Ground state of a quantum graph with one independent loop and ten Dirichlet ends

The wires are AB, AC, BC, CD, CE, EF, FG, FI, GH, HJ, AO, BO, CO, DO, DO, EO, GO, HO, JO, JO of length 1. On each, the Hamiltonian is −d²/dx². At an end marked O, ψ = 0. At the vertices A to J, ψ is continuous and its outgoing slopes add up to zero. Bound the lowest level λ₁.

Bounds are rounded outwards (lower ones down, upper ones up), and the tabulated energies are rounded up. Gaps come from the printed bounds.

The total length is 20, and cutting FI would isolate a part from O, so rearrangement onto an interval with one free end gives λ₁ ≥ π²/1600 ≥ 0.00616.

The torsion function w solves −w″ = 1. Its vertex values, named after the vertices, obey Σ(own − neighbour's)/ℓ = Σℓ/2, summed over a vertex's wires, of lengths ℓ:

6A − 2B − 2C = 3
−2A + 6B − 2C = 3
−2A − 2B + 10C − 2D − 2E = 5
−2C + 6D = 3
−2C + 6E − 2F = 3
−2E + 6F − 2G − 2I = 3
−2F + 6G − 2H = 3
−2G + 6H − 2J = 3
−2F + 2I = 1
−2H + 6J = 3

So (A, B, C, D, E, F, G, H, I, J) = (870, 870, 951, 580, 1120, 1620, 1068, 795, 1883, 528)/526.

wire | ℓ | w, with x from the first end | maximum | ∫w | ∫w²
AB | 1 | 435/263 + x/2 − x²/2 | 1.779 at x = 1/2 | 1.7373 | 3.0197
AC | 1 | 435/263 + 172x/263 − x²/2 | 1.868 at x = 172/263 | 1.8143 | 3.2951
BC | 1 | 435/263 + 172x/263 − x²/2 | 1.868 at x = 172/263 | 1.8143 | 3.2951
CD | 1 | 951/526 − 54x/263 − x²/2 | 1.808 at C | 1.5387 | 2.4103
CE | 1 | 951/526 + 216x/263 − x²/2 | 2.145 at x = 216/263 | 2.0520 | 4.2205
EF | 1 | 560/263 + 763x/526 − x²/2 | 3.080 at F | 2.6879 | 7.3015
FG | 1 | 810/263 − 289x/526 − x²/2 | 3.080 at F | 2.6385 | 7.0547
FI | 1 | 810/263 + x − x²/2 | 3.580 at I | 3.4132 | 11.6720
GH | 1 | 534/263 − 5x/263 − x²/2 | 2.030 at G | 1.8542 | 3.4621
HJ | 1 | 795/526 − 2x/263 − x²/2 | 1.511 at H | 1.3409 | 1.8210
AO | 1 | 435/263 − 607x/526 − x²/2 | 1.654 at A | 0.9103 | 1.0581
BO | 1 | 435/263 − 607x/526 − x²/2 | 1.654 at B | 0.9103 | 1.0581
CO | 1 | 951/526 − 344x/263 − x²/2 | 1.808 at C | 0.9873 | 1.2486
DO | 1 | 290/263 − 317x/526 − x²/2 | 1.103 at D | 0.6347 | 0.5055
DO | 1 | 290/263 − 317x/526 − x²/2 | 1.103 at D | 0.6347 | 0.5055
EO | 1 | 560/263 − 857x/526 − x²/2 | 2.129 at E | 1.1480 | 1.6970
GO | 1 | 534/263 − 805x/526 − x²/2 | 2.030 at G | 1.0985 | 1.5517
HO | 1 | 795/526 − 266x/263 − x²/2 | 1.511 at H | 0.8390 | 0.8957
JO | 1 | 264/263 − 265x/526 − x²/2 | 1.004 at J | 0.5852 | 0.4279
JO | 1 | 264/263 − 265x/526 − x²/2 | 1.004 at J | 0.5852 | 0.4279

For a positive function, the least value of −w″/w is a lower bound (Barta), so λ₁ ≥ 1/max w ≥ 0.2793. As a trial state, w gives λ₁ ≤ ∫w/∫w² ≈ 29.225/56.928, at most 0.5134.

Grounding one more vertex (ψ = 0 there) gives a lowest level of at most λ₂. The new torsion function peaks at 3.434 for A, 3.434 for B, 28/9 for C, 7/2 for D, 77/34 for E, 13/8 for F, 2.337 for G, 83/26 for H, 1.740 for I and 3.480 for J. With F grounded it has A = 3/2, B = 3/2, C = 3/2, D = 1, E = 1, G = 6/7, H = 15/14, I = 1/2, J = 6/7 and peaks on AB, on AC and on BC, so Barta gives λ₂ ≥ 0.615.

With more digits, the energy of w is 29.2247/56.9280 ≈ 0.51336, and its variance is 20/56.9280 − 0.51336² ≈ 0.0878. Temple's bound is 0.51336 − 0.0878/(0.615 − 0.51336), which leaves nothing. Each further step solves −v″ = w and replaces w by v. The table gives its energy and variance, and Temple's bound both with λ₂ ≥ 0.615 and with λ₂ ≥ 0.805, which an exact count of levels proves.

step | upper | variance | lower, with 0.615 | with 0.805 | smaller gap/upper | time so far
1 | 0.5134 | 0.0878 | no bound | 0.2123 | 59% | <1 ms
2 | 0.4610 | 0.00717 | 0.4144 | 0.4401 | 4.5% | 3 ms
3 | 0.4501 | 0.00162 | 0.4402 | 0.4455 | 1.0% | 6 ms
4 | 0.4473 | 0.00043 | 0.4447 | 0.4460 | 0.29% | 10 ms

With the bound on λ₂ at 1.80 times the last energy, this converges slowly. On a wire of length ℓ, a solution of energy k² is fixed by its end values, which allows an exact count. The number of levels below k² is Σ⌊kℓ/π⌋ plus the number of negative Gaussian pivots of the vertex matrix with diagonal Σ cot kℓ and off-diagonals −1/sin kℓ.

Here every kℓ is below π, so only the pivots count.

k | pivots, A to J | count
0.6679 | 3.80, 3.12, 3.96, 3.14, 3.01, 2.94, 2.92, 2.91, 0.026, 0.033 | 0
0.668 | 3.80, 3.12, 3.95, 3.14, 3.00, 2.93, 2.91, 2.91, 0.026, −0.017 | 1

The count alone gives 0.44609 ≤ λ₁ ≤ 0.44623.